Ground state of a quantum graph with one independent loop and three Dirichlet ends

The wires are AB, AC, AD, BD, DE, EF, AO, BO, EO of length 1. On each, the Hamiltonian is −d²/dx². At an end marked O, ψ = 0. At the vertices A to F, ψ is continuous and its outgoing slopes add up to zero. Bound the lowest level λ₁.

Bounds are rounded outwards (lower ones down, upper ones up), and the tabulated energies are rounded up. Gaps come from the printed bounds.

The total length is 9, and cutting AC or EF would isolate a part from O, so rearrangement onto an interval with one free end gives λ₁ ≥ π²/324 ≥ 0.0304.

The torsion function w solves −w″ = 1. Its vertex values, named after the vertices, obey Σ(own − neighbour's)/ℓ = Σℓ/2, summed over a vertex's wires, of lengths ℓ:

4A − B − C − D = 2
−2A + 6B − 2D = 3
−2A + 2C = 1
−2A − 2B + 6D − 2E = 3
−2D + 6E − 2F = 3
−2E + 2F = 1

So (A, B, C, D, E, F) = (21, 19, 25, 24, 20, 24)/8.

wire | ℓ | w, with x from the first end | maximum | ∫w | ∫w²
AB | 1 | 21/8 + x/4 − x²/2 | 85/32 at x = 1/4 | 31/12 | 6.6802
AC | 1 | 21/8 + x − x²/2 | 25/8 at C | 71/24 | 8.7740
AD | 1 | 21/8 + 7x/8 − x²/2 | 3.008 at x = 7/8 | 139/48 | 8.3990
BD | 1 | 19/8 + 9x/8 − x²/2 | 3 at D | 133/48 | 7.7115
DE | 1 | 3 − x²/2 | 3 at D | 17/6 | 8.0500
EF | 1 | 5/2 + x − x²/2 | 3 at F | 17/6 | 8.0500
AO | 1 | 21/8 − 17x/8 − x²/2 | 21/8 at A | 67/48 | 2.5240
BO | 1 | 19/8 − 15x/8 − x²/2 | 19/8 at B | 61/48 | 2.0865
EO | 1 | 5/2 − 2x − x²/2 | 5/2 at E | 4/3 | 2.3000

For a positive function, the least value of −w″/w is a lower bound (Barta), so λ₁ ≥ 1/max w ≥ 0.3200. As a trial state, w gives λ₁ ≤ ∫w/∫w² ≈ 20.88/54.58, at most 0.3826.

A bound on λ₂ comes from the trace of the Green function. Between vertices it is the inverse R of the conductance matrix, and 24R has the lower triangle

A: 13
B: 7 13
C: 13 7 37
D: 8 8 8 16
E: 4 4 4 8 16
F: 4 4 4 8 16 40

Setting ψ = 0 at all vertices lowers no level, and reduces Σ1/λₙ by T = Σℓ(Rᵤᵤ + Rᵤᵥ + Rᵥᵥ)/3 = (33 + 63 + 37 + 37 + 40 + 72 + 13 + 13 + 16)/72 = 9/2. It leaves the lowest levels π² and π². So 1/λ₁ ≤ T + 1/π², or λ₁ ≥ 0.2173, and 1/λ₂ ≤ T + 2/π² − 1/0.3826, or λ₂ ≥ 0.478.

With more digits, the energy of w is 20.875/54.575 ≈ 0.3825, and its variance is 9/54.575 − 0.3825² ≈ 0.018604. Temple's bound is 0.3825 − 0.018604/(0.478 − 0.3825), so λ₁ ≥ 0.1876, no better than Barta's 0.3200. Each further step solves −v″ = w and replaces w by v. The table gives its energy and variance, and Temple's bound both with λ₂ ≥ 0.478 and with λ₂ ≥ 0.912, which an exact count of levels proves.

step | upper | variance | lower, with 0.478 | with 0.912 | smaller gap/upper | time so far
1 | 0.38251 | 0.018604 | 0.1876 | 0.3473 | 9.2% | <1 ms
2 | 0.3806824 | 4.35×10⁻⁵ | 0.380235 | 0.380600 | 0.022% | 1 ms
3 | 0.38067005 | 5.31×10⁻⁷ | 0.3806645 | 0.3806690 | 0.00028% | 2 ms